Bounds on ground-state correlations in the t–J model on the plaquette ladder at n = 1/4

Spin-½ electrons move on an infinite one-dimensional lattice with sites A, B, C and D in each cell, and the operators c are projected so that no site is doubly occupied. Each cell's bonds, with the far end's cell offset in brackets, are of three types:
  α (in plaquettes): A–B, C–D, with t = 1, J = 0.4
  β (in plaquettes): A–C, B–D, with t = 1, J = 0.4
  γ (between plaquettes): B–A(1), D–C(1), with t = 0.3, J = 0.04
Each site has three bonds.

  H = Σ_bonds [−t T_ij + J(S_i·S_j − (1/4) n_i n_j)],

with T_ij = Σ_σ (c†_iσ c_jσ + h.c.), n_i = n_i↑ + n_i↓ and S_i the spin at i. There are n = 1/4 electrons per site, or 1 per cell, and e is the ground-state energy per site. What can be proved about ⟨n(A0) n(C0)⟩ and ⟨S(A0)·S(B0)⟩ and about other local means, in any ground state averaged over the translations and point symmetries of H? Sites are named by position, so B1 is site B of cell 1.

Bounds and proved ranges are rounded outwards (lower ends down, upper ends up), and a tiny safety margin can shift even round values. Percentages and ratios come from the printed numbers.

Averaging also over spin rotations changes none of the means bounded here. The state's expectation values (moments) have the given density, and obey four more kinds of constraint. Minimizing and maximizing a mean over all symmetric moments that do so is a semidefinite program, whose dual certifies the range.

Positivity: ⟨O†O⟩ ≥ 0 for every O on one bond, and for all linear combinations of the following. Operators are taken from windows: those of radius 0 to 5, counted in bonds, around the site A0 hold 1, 4, 8, 12, 16 and 20 sites. The largest supplies c_i. That of radius 2 supplies S_i; n_i; c†_i c_j; c_i c_j; ñ_i c_j; S_i c_j; S_i S_j. Here a pair i, j is a bond; ñ_i = n_i − 2/3. Adjoints and all spin components are included. These involve 600 moments and give e ≥ −0.5268.

Energy: a ground state lies below every trial state. Uncorrelated sites, filled at random, have energy −21/3200. A Fermi sea with one fixed spin direction on each site (a net spin of 0.12 per site) gives e ≤ −0.5056. Matrix-product states of bond dimension 16 and 40 give e ≤ −0.5149 and −0.5151. So the moments' energy is held below −0.5151.

Stationarity: ⟨[H, O]⟩ = 0 for every number-conserving O. A search among O of low degree gave five independent equations with no new moments.

Stability: the state is a ground state of H − μN for some chemical potential μ, so ⟨O†[H − μN, O]⟩ ≥ 0. This is imposed for linear combinations of one-site operators from the window of radius 2. Since μ is unknown, they have to conserve N. For Hermitian O it is the sum rule ⟨[O, [H, O]]⟩ ≥ 0:
  O = n(A1) gives ⟨T(A1,B1)⟩ + ⟨T(A1,C1)⟩ + 0.3⟨T(B0,A1)⟩ ≥ 0;
  O = Sᶻ(A1) gives 0.25⟨T(A1,B1)⟩ − (4/15)⟨S(A1)·S(B1)⟩ + 0.25⟨T(A1,C1)⟩ − (4/15)⟨S(A1)·S(C1)⟩ + 0.075⟨T(B0,A1)⟩ − (2/75)⟨S(B0)·S(A1)⟩ ≥ 0.

The table has the proved ranges as constraints are added, and then as some are weakened again.
constraints | ⟨n(A0) n(C0)⟩ | ⟨S(A0)·S(B0)⟩ | seconds
single bonds and energy | 0.0000 to 0.0749 | −0.0562 to 0.0150 | <0.1
positivity and energy | 0.0000 to 0.0285 | −0.0211 to 0.0043 | 1
+ stationarity | 0.0000 to 0.0284 | −0.0210 to 0.0041 | 1
+ stability | 0.0000 to 0.0284 | −0.0210 to 0.0041 | 1
all four, with the mean-field ceiling −0.5056 | 0.0000 to 0.0393 | −0.0295 to 0.0069 | 1
no energy ceiling | 0.0000 to 0.2501 | −0.1876 to 0.0552 | 0.8
no energy ceiling and no stability | 0.0000 to 0.2501 | −0.1876 to 0.0626 | 0.7
For ⟨n(A0) n(C0)⟩, stationarity narrows the range hardly at all. With no ceiling it is 8.8 times as wide. For ⟨S(A0)·S(B0)⟩, stationarity narrows the range by 1.2%. With no ceiling it is 9.7 times as wide.

With all constraints, the proved ranges are these, beside uncertified values.
mean | bonds apart | proved range | best trial state | mean field
⟨T(A0,C0)⟩ | 1 | 0.432 to 0.501 | 0.486 | 0.500
⟨T(B0,A1)⟩ | 1 | 0.104 to 0.380 | 0.185 | 0.076
⟨T(A0,B0)⟩ | 1 | 0.420 to 0.501 | 0.482 | 0.489
⟨T(A0,D0)⟩ | 2 | 0.410 to 0.500 | 0.476 | 0.489
⟨T(D0,A1)⟩ | 2 | 0.103 to 0.380 | 0.183 | 0.076
⟨S(A0)·S(B0)⟩ | 1 | −0.0210 to 0.0041 | −0.0042 | 0.0007
⟨S(B0)·S(A1)⟩ | 1 | −0.063 to 0.019 | −0.025 | 0.015
⟨S(A0)·S(C0)⟩ | 1 | −0.021 to 0.004 | −0.005 | 0.000
⟨S(A0)·S(D0)⟩ | 2 | −0.031 to 0.016 | −0.007 | 0.001
⟨S(D0)·S(A1)⟩ | 2 | −0.073 to 0.037 | −0.027 | 0.015
⟨S(A0)·S(A1)⟩ | 2 | −0.072 to 0.046 | −0.024 | 0.016
⟨n(A0) n(C0)⟩ | 1 | 0.0000 to 0.0284 | 0.0065 | 0.0000
⟨n(A0) n(B0)⟩ | 1 | 0.000 to 0.032 | 0.007 | 0.003
⟨n(B0) n(A1)⟩ | 1 | 0.019 to 0.091 | 0.057 | 0.061
⟨n(A0) n(A1)⟩ | 2 | 0.022 to 0.098 | 0.060 | 0.063
⟨n(D0) n(A1)⟩ | 2 | 0.013 to 0.102 | 0.059 | 0.061

The sign of the spin correlation is left open for ⟨S(A0)·S(B0)⟩, ⟨S(B0)·S(A1)⟩, ⟨S(A0)·S(C0)⟩, ⟨S(A0)·S(D0)⟩, ⟨S(D0)·S(A1)⟩ and ⟨S(A0)·S(A1)⟩. The ranges prove, for instance, ⟨T(A0,C0)⟩ > ⟨T(B0,A1)⟩, ⟨T(A0,B0)⟩ > ⟨T(B0,A1)⟩ and ⟨T(A0,D0)⟩ > ⟨T(D0,A1)⟩. They exclude the mean-field value of ⟨T(B0,A1)⟩ and ⟨T(D0,A1)⟩. The energy itself is known to 2.3% of the 0.5085 gained over the uncorrelated sites: −0.5268 ≤ e ≤ −0.5151.